When does a Dirac level dive? Critical couplings of a hollow shell of charge in two dimensions

In the continuum in two dimensions (ħ = c = 1, unit mass), the radial Dirac equations are G′ + κG/r = (1 + E − V)F and F′ − κF/r = (1 − E + V)G. Here V = −ζf, with f = 1/0.016 for r < 0.016 and 1/r beyond. For κ = −1/2, 1/2 and −3/2, bound the ζ at which the lowest level reaches the lower continuum, E = −1. Errors are relative to that ζ.

Bounds are rounded outwards (lower ones down, upper ones up); bounds on L may have an extra margin. Errors come from the printed numbers.

At E = −1, eliminating F leaves the form ∫[(G′ + κG/r)²/(ζf) + (2 − ζf)G²] dr, which is positive until the level dives. Completing the square with any y(r) gives ζ ≥ inf L, where L = (2 + y′ − 2κy/r)/((1 + y²)f). Setting the form to zero for a trial G, with averages in G², gives ζ ≤ (1 + √(1 + PK))/P, with P = ⟨f⟩ and K = ⟨(G′/G + κ/r)²/f⟩. From a simple start, and with coefficients from convex optimization, each step adds the term that does best and can be rounded and proved in interval arithmetic, with near ties going to the shorter formula. A few of the others, picked by rank, are compared with it, using unrounded and uncertified optima. The tables give L at a few radii, the lower bound's error, and the time to round and prove it. Errors are measured from the middle of a validated node count's interval.

Take κ = −1/2.
1. With y = 1, L = (2 + 1/r)/(2f) ≥ 0.515, tightest at r ≈ 0.016.
2. Adding ln(1 + 100r) removes 66% of the error. That gain would be 99% as large with 1/(0.05 + r) and 42% with e^(−5r). The constant drops out. With y = 0.52 ln(1 + 100r), y′ + y/r = 0.52 ln(1 + 100r)/r + 52/(1 + 100r) and L ≥ 0.68, tightest at r ≈ 0.016 and 0.42.
3. Adding r/√(0.0004 + r²) removes 38% of the error. That gain would be 92% as large with r/(0.1 + r) and 11% with r/(0.0001 + r²). With y = 0.35 ln(1 + 100r) + 0.35r/√(0.0004 + r²), y′ + y/r = 0.35 ln(1 + 100r)/r + 35/(1 + 100r) + 35(1 + 1250r²)/(1 + 2500r²)^(3/2) and L ≥ 0.713, tightest at r ≈ 0.016 and 0.13.
4. Adding ln(1 + 20r) removes 30% of the error. That gain would be 97% as large with r/(0.02 + r) and 15% with r/(0.04 + r²). With y = −0.3 ln(1 + 100r) + 0.88r/√(0.0004 + r²) + 0.94 ln(1 + 20r), y′ + y/r = −0.3 ln(1 + 100r)/r − 30/(1 + 100r) + 88(1 + 1250r²)/(1 + 2500r²)^(3/2) + 0.94(ln(1 + 20r)/r + 20/(1 + 20r)) and L ≥ 0.729, tightest at r ≈ 0.016, 0.052 and 0.46.
A node count gives 0.7660 < ζ < 0.7661.
step | L(0.005) | L(0.019) | L(0.063) | L(0.23) | L(1) | error | time
1 | 1.616 | 0.519 | 0.563 | 0.730 | 1.500 | 33% | 20 ms
2 | 1.208 | 0.714 | 0.778 | 0.700 | 0.727 | 11% | 30 ms
3 | 1.319 | 0.732 | 0.722 | 0.721 | 0.887 | 6.9% | 60 ms
4 | 1.170 | 0.748 | 0.732 | 0.738 | 0.756 | 4.8% | 0.1 s
G = √r e^(−9.5r) has P ≈ 16.3837 and K = ⟨9.5²/f⟩ ≈ 9.51915, so ζ ≤ 0.826 (7.8%). G = √r e^(−4.6√r) has P ≈ 11.4522 and K = ⟨(2.3/√r)²/f⟩ ≈ 5.51468, so ζ ≤ 0.787 (2.7%).

Take κ = 1/2.
1. With y = −1, L = (2 + 1/r)/(2f) ≥ 0.515, tightest at r ≈ 0.016.
2. Adding 1/√r removes 62% of the error. That gain would be 97% as large with 1/r. With y = 0.3 − 0.21/√r, y′ − y/r = −0.3/r + 0.315/r^(3/2) and L ≥ 0.768, tightest at r ≈ 0.016 and 0.15.
3. Adding 1/(0.02 + r) removes 63% of the error. That gain would be 80% as large with r/√(0.0025 + r²). With y = 1.7 − 1.2/√r + 0.2107/(0.02 + r), y′ − y/r = −1.7/r + 1.8/r^(3/2) − 10.535(1 + 100r)/(r(1 + 50r)²) and L ≥ 0.866, tightest at r ≈ 0.016 and 0.079.
A node count gives 0.9224 < ζ < 0.9225.
step | L(0.004) | L(0.016) | L(0.044) | L(0.16) | L(0.8) | error | time
1 | 2.016 | 0.516 | 0.544 | 0.660 | 1.300 | 44% | 10 ms
2 | 1.853 | 0.780 | 0.865 | 0.769 | 1.645 | 17% | 50 ms
3 | 0.904 | 0.867 | 0.923 | 0.894 | 1.019 | 6.1% | 0.1 s
G = r^(3/2) e^(−20r) has P ≈ 13.2333 and K = ⟨(2/r − 20)²/f⟩ ≈ 14.0659, so ζ ≤ 1.110 (20%). G = r² e^(−13r^(1/3)) has P ≈ 7.95954 and K = ⟨(2.5/r − 13/(3r^(2/3)))²/f⟩ ≈ 5.29049, so ζ ≤ 0.951 (3.1%).

Take κ = −3/2.
1. With y = 1, L = (2 + 3/r)/(2f) ≥ 1.51, tightest at r ≈ 0.016.
2. Adding r/(0.02 + r) removes 63% of the error. That gain would be 96% as large with 1/(0.01 + r). The constant drops out. With y = 1.43r/(0.02 + r), y′ + 3y/r = 143(2 + 75r)/(1 + 50r)² and L ≥ 1.632, tightest at r ≈ 0.016 and 0.14.
3. Adding r/(0.01 + r²) removes 32% of the error. That gain would be 88% as large with r e^(−10r). With y = 1.7r/(0.02 + r) − 0.048r/(0.01 + r²), y′ + 3y/r = 170(2 + 75r)/(1 + 50r)² − 19.2(1 + 50r²)/(1 + 100r²)² and L ≥ 1.655, tightest at r ≈ 0.016 and 0.067.
A node count gives 1.7047 < ζ < 1.7048.
step | L(0.01) | L(0.025) | L(0.063) | L(0.17) | L(0.6) | error | time
1 | 2.42 | 1.52 | 1.56 | 1.67 | 2.10 | 11% | 7 ms
2 | 2.305 | 1.708 | 1.673 | 1.636 | 1.851 | 4.3% | 30 ms
3 | 2.405 | 1.694 | 1.656 | 1.668 | 1.744 | 2.9% | 60 ms
G = r^(3/2) e^(−30r) has P ≈ 19.5777 and K = ⟨30²/f⟩ ≈ 60.0546, so ζ ≤ 1.804 (5.8%). G = r² e^(−16r^(1/3)) has P ≈ 14.4021 and K = ⟨(0.5/r − 16/(3r^(2/3)))²/f⟩ ≈ 39.1216, so ζ ≤ 1.720 (0.89%).

The local and trial bounds alone prove that κ = −1/2 dives before κ = 1/2, and prove that κ = 1/2 dives before κ = −3/2.